Weighted clusters for a compass–Γ-type model on the body-centred tetragonal lattice, K = (−1, −1), Γ = −0.3

Spins 1/2 with Pauli matrices σ = (X, Y, Z) sit on the infinite body-centred tetragonal lattice (square layers, each over the squares' centres of the last). Its 3D cell has one site (A), and A(0,0,1) is A shifted by (0,0,1) cells. Each cell's six bonds form two classes of equivalent bonds:
class 1, K₁ = −1: x-bonds A–A(0,0,1), A–A(1,−1,0) (in a layer, making sheets)
class 2, K₂ = −1: y-bonds A–A(1,0,0), A–A(0,1,1); z-bonds A–A(0,1,0), A–A(1,0,1) (between layers, making a connected net)
At these couplings classes 1 and 2 are also equivalent to each other, but only symmetries that keep each class are used.
H = Σ K σᵞᵢσᵞⱼ + Γ Σ (σᵅᵢσᵝⱼ + σᵝᵢσᵅⱼ) counts each bond once, with Γ = −0.3. Here γ is the bond's own axis, and α and β are the other two. Bound the ground-state energy per site, e.

Bounds are rounded outwards (lower ones down, upper ones up), and a tiny safety margin can shift even round values. Unless stated otherwise, gaps and percentages come from the printed numbers.

Let k₁, k₂ be the means of ⟨σᵞσᵞ⟩ over each class and g₁, g₂ those of ⟨σᵅσᵝ + σᵝσᵅ⟩ over each class. Then e = −2k₁ − 4k₂ − 0.6 g₁ − 1.2 g₂. A symmetry that permutes the bonds' axes permutes X, Y and Z with them, by a rotation that includes time reversal if the permutation is odd. One bond is diagonal in Bell states, with levels 1, 1, −0.4, −1.6. Term by term, e ≥ −6 × 1.6 = −9.6000.

Any state bounds e from above. These repeat a unit along the given cell vectors, perhaps with commuting or disjoint gates on top, so that interval arithmetic can evaluate them on the infinite lattice.
optimized unit | repeated by | e ≤
one unentangled spin | (1,0,0) (0,1,0) (0,0,1) | −3.2 + 10⁻⁶
one spin with 6 commuting gates exp(−iθSᶻSᶻ), one a bond, in local axes | (1,0,0) (0,1,0) (0,0,1) | −3.3617
one 16-site cluster | (3,0,2) (1,−1,−2) (0,2,0) | −3.3361
one 16-site cluster joined by four 4-site gates | (2,1,1) (2,−2,0) (1,0,3) | −3.3993

For Anderson's cluster bound, spread one cell's total couplings, −2 for k₁, −4 for k₂, −0.6 for g₁ and −1.2 for g₂, over the matching terms in a cluster, to make an operator W. Averaged over its symmetry copies, ⟨W⟩ = e in the ground state, so e ≥ λ for its lowest eigenvalue λ. The weights can be tuned, and other terms added with weights that cancel over equivalent places, since neither changes that average. These are five of 38 clusters tried with tuned weights, each the best trade-off of bound and simplicity in its size range, except II, picked as a weaker contrast:
I, a class-2 bond with three of its 18 neighbours: A, A(1,0,0), A(0,0,−1), A(0,1,0), A(1,−1,0)
II, a class-1 square with two of its 26 neighbours: A, A(0,0,1), A(1,−1,1), A(1,−1,0), A(0,−1,0), A(1,0,1)
III, a class-2 bond with five of its 18 neighbours: A, A(1,0,0), A(0,0,−1), A(0,1,0), A(1,−1,0), A(1,0,1), A(0,−1,−1)
IV, A with seven of its twelve neighbours: A, A(0,0,−1), A(1,−1,0), A(−1,1,0), A(1,0,0), A(0,1,0), A(−1,0,−1), A(0,−1,−1)
V, a triangle with seven of its 22 neighbours: A, A(1,0,0), A(0,1,0), A(0,0,−1), A(1,0,1), A(0,1,1), A(1,−1,0), A(−1,1,0), A(−1,0,−1), A(0,−1,−1)

The table has certified lower bounds on e, with the number of free weights in brackets. The gap is from a row's best bound to the best trial state's energy, relative to that energy's magnitude, 3.3993.
cluster | sites | bonds by class | equal weights | tuned weights | added pair terms | added four-site terms | gap | seconds
I | 5 | 3+5 | −4.4020 | −4.2917 (12) | −4.1098 (74) | −4.0099 (203) | 18% | 1
II | 6 | 4+8 | −4.6803 | none free | −4.0864 (5) | none free | 20% | 0.3
III | 7 | 4+10 | −4.1543 | −4.0160 (12) | −3.8651 (87) | not run | 14% | 3
IV | 8 | 5+12 | −4.1818 | −3.9411 (8) | −3.7671 (53) | not run | 11% | 4
V | 10 | 8+16 | −3.9861 | −3.7870 (24) | not run | not run | 11% | 6
On IV, tuned weights close 31% of the gap from −4.1818 and added pair terms 22%. The 5 sites of I beat the 6 of II by 0.0765.

Number the sites of IV from 1 to 8. Each row's terms share its weight evenly.
for | terms | equal weight | mean in a ground state of that W | tuned weight
k₁ | 1–2 | −0.4 | 0.449 | −0.7
k₁ | 1–3, 1–4 | −0.8 | 0.489 | −0.68
k₁ | 5–6, 7–8 | −0.8 | 0.457 | −0.62
k₂ | 1–5, 1–6, 1–7, 1–8 | −4/3 | 0.274 | −2.35
k₂ | 2–5, 2–6, 2–7, 2–8 | −4/3 | 0.483 | −1.23
k₂ | 3–5, 3–8, 4–6, 4–7 | −4/3 | 0.621 | −0.42
g₁ | 1–2 | −0.12 | 0.799 | −0.19
g₁ | 1–3, 1–4 | −0.24 | 0.791 | −0.38
g₁ | 5–6, 7–8 | −0.24 | 1.145 | −0.03
g₂ | 1–5, 1–6, 1–7, 1–8 | −0.4 | 0.682 | −0.73
g₂ | 2–5, 2–6, 2–7, 2–8 | −0.4 | 0.648 | −0.28
g₂ | 3–5, 3–8, 4–6, 4–7 | −0.4 | 0.789 | −0.19
Equal weights let k₂ be 0.274 on 1–5 but 0.621 on the equivalent 3–5. Tuning gives these two terms the weights −0.59 and −0.11, and both means become 0.425 in a mixture of the tuned W's lowest states. With these rounded weights, interval Cholesky factorization proves W ≥ −3.9413, so e ≥ −3.9413. The table's −3.9411 comes from a separate certificate, with the weights tuned to seven decimals.

That optimum still tells apart operators that the lattice makes equivalent. Added terms equalize the sets (a), (b) and (c) in turn, each the best of up to four tried, using 17 of the 45 further free weights.
set | added terms | mean just before its turn | weight
(a) | X₁Y₂, X₁Z₂ | 0.194 | −0.301
(a) | Y₁X₂, Z₁X₂ | 0.190 | 0.117
(a) | X₁Y₃, X₁Z₄ | 0.135 | −0.594
(a) | X₁Y₄, X₁Z₃ | 0.220 | 0.079
(a) | Y₁X₃, Z₁X₄ | 0.249 | 0.189
(a) | Z₁X₃, Y₁X₄ | 0.201 | −0.409
(a) | X₅Y₆, Z₅X₆, X₇Z₈, Y₇X₈ | 0.232 | 0.302
(a) | X₅Z₆, Y₅X₆, X₇Y₈, Z₇X₈ | 0.240 | 0.617
(b) | X₁Y₅, X₁Y₈, X₁Z₆, X₁Z₇ | 0.226 | 0.301
(b) | Y₁X₅, Z₁X₆, Z₁X₇, Y₁X₈ | 0.166 | −0.798
(b) | X₂Y₆, X₂Y₇, X₂Z₅, X₂Z₈ | 0.218 | −0.096
(b) | Z₂X₅, Y₂X₆, Y₂X₇, Z₂X₈ | 0.202 | −0.014
(b) | X₃Z₅, X₃Z₈, X₄Y₆, X₄Y₇ | 0.231 | 0.595
(b) | Z₃X₅, Y₄X₆, Y₄X₇, Z₃X₈ | 0.194 | 0.012
(c) | Y₁Z₅, Y₁Z₈, Z₁Y₆, Z₁Y₇ | 0.199 | −0.453
(c) | Y₁Z₆, Y₁Z₇, Z₁Y₅, Z₁Y₈ | 0.197 | −0.063
(c) | Y₂Z₅, Y₂Z₈, Z₂Y₆, Z₂Y₇ | 0.229 | −0.129
(c) | Y₂Z₆, Y₂Z₇, Z₂Y₅, Z₂Y₈ | 0.223 | −0.019
(c) | Y₃Z₅, Y₃Z₈, Z₄Y₆, Z₄Y₇ | 0.264 | 0.282
(c) | Y₄Z₆, Y₄Z₇, Z₃Y₅, Z₃Y₈ | 0.271 | 0.382
The twelve earlier weights are now −0.695, −1.183, −0.122, −2.903, −0.633, −0.464, −0.227, −0.382, 0.009, −0.819, −0.413, 0.032. With this rounding, W ≥ −3.8360, so e ≥ −3.8360, a gain of 0.1053. With unrounded weights, the three steps bring 52%, 25% and 23% of the gain. The table's −3.7671 comes from a separate certificate, with all 53 free weights tuned to seven decimals.

The best lower bound is the table's entry for IV with added pair terms, whose certificate isn't printed. So −3.7671 ≤ e ≤ −3.3993, which is 0.1993 to 0.5671 below the unentangled state's −3.2. Diagonalizing 15 sites with periods (2,1,2) (2,−1,−1) (1,−2,1) gives an uncertified −3.4901.
uncertified mean | optimum of cluster IV | best trial state | difference × coefficient in e
k₁ | 0.3819 | 0.3532 | 0.0574
k₂ | 0.4152 | 0.3533 | 0.2476
g₁ | 0.7094 | 0.7098 | −0.0002
g₂ | 0.7640 | 0.7114 | 0.0631
The last column adds up to 0.3679, which differs from cluster IV's gap of 0.3678 owing to rounding.

Retuning cluster IV, without added terms, at other values of Γ gives these bounds, beside its uncertified means:
Γ | e ≥ | k₁ | k₂ | g₁ | g₂
−0.9 | −6.9326 | 0.39 | 0.39 | 0.84 | 0.85
−0.7 | −5.9208 | 0.40 | 0.40 | 0.83 | 0.84
−0.5 | −4.9201 | 0.40 | 0.41 | 0.82 | 0.83
−0.1 | −3.0558 | 0.43 | 0.46 | 0.50 | 0.61
0.1 | −3.0028 | 0.46 | 0.47 | −0.38 | −0.30
0.5 | −4.1541 | 0.42 | 0.42 | −0.62 | −0.51
Used as a trial state at another Γ, the original ground state has energy e + (2g₁ + 4g₂)(Γ + 0.3), which can't be below that row's bound. Since e ≤ −3.3993, Γ = −0.1 gives 2g₁ + 4g₂ ≥ (−3.0558 + 3.3993)/0.2 ≥ 1.717 and Γ = −0.9 gives 2g₁ + 4g₂ ≤ (−6.9326 + 3.3993)/(−0.6) ≤ 5.889.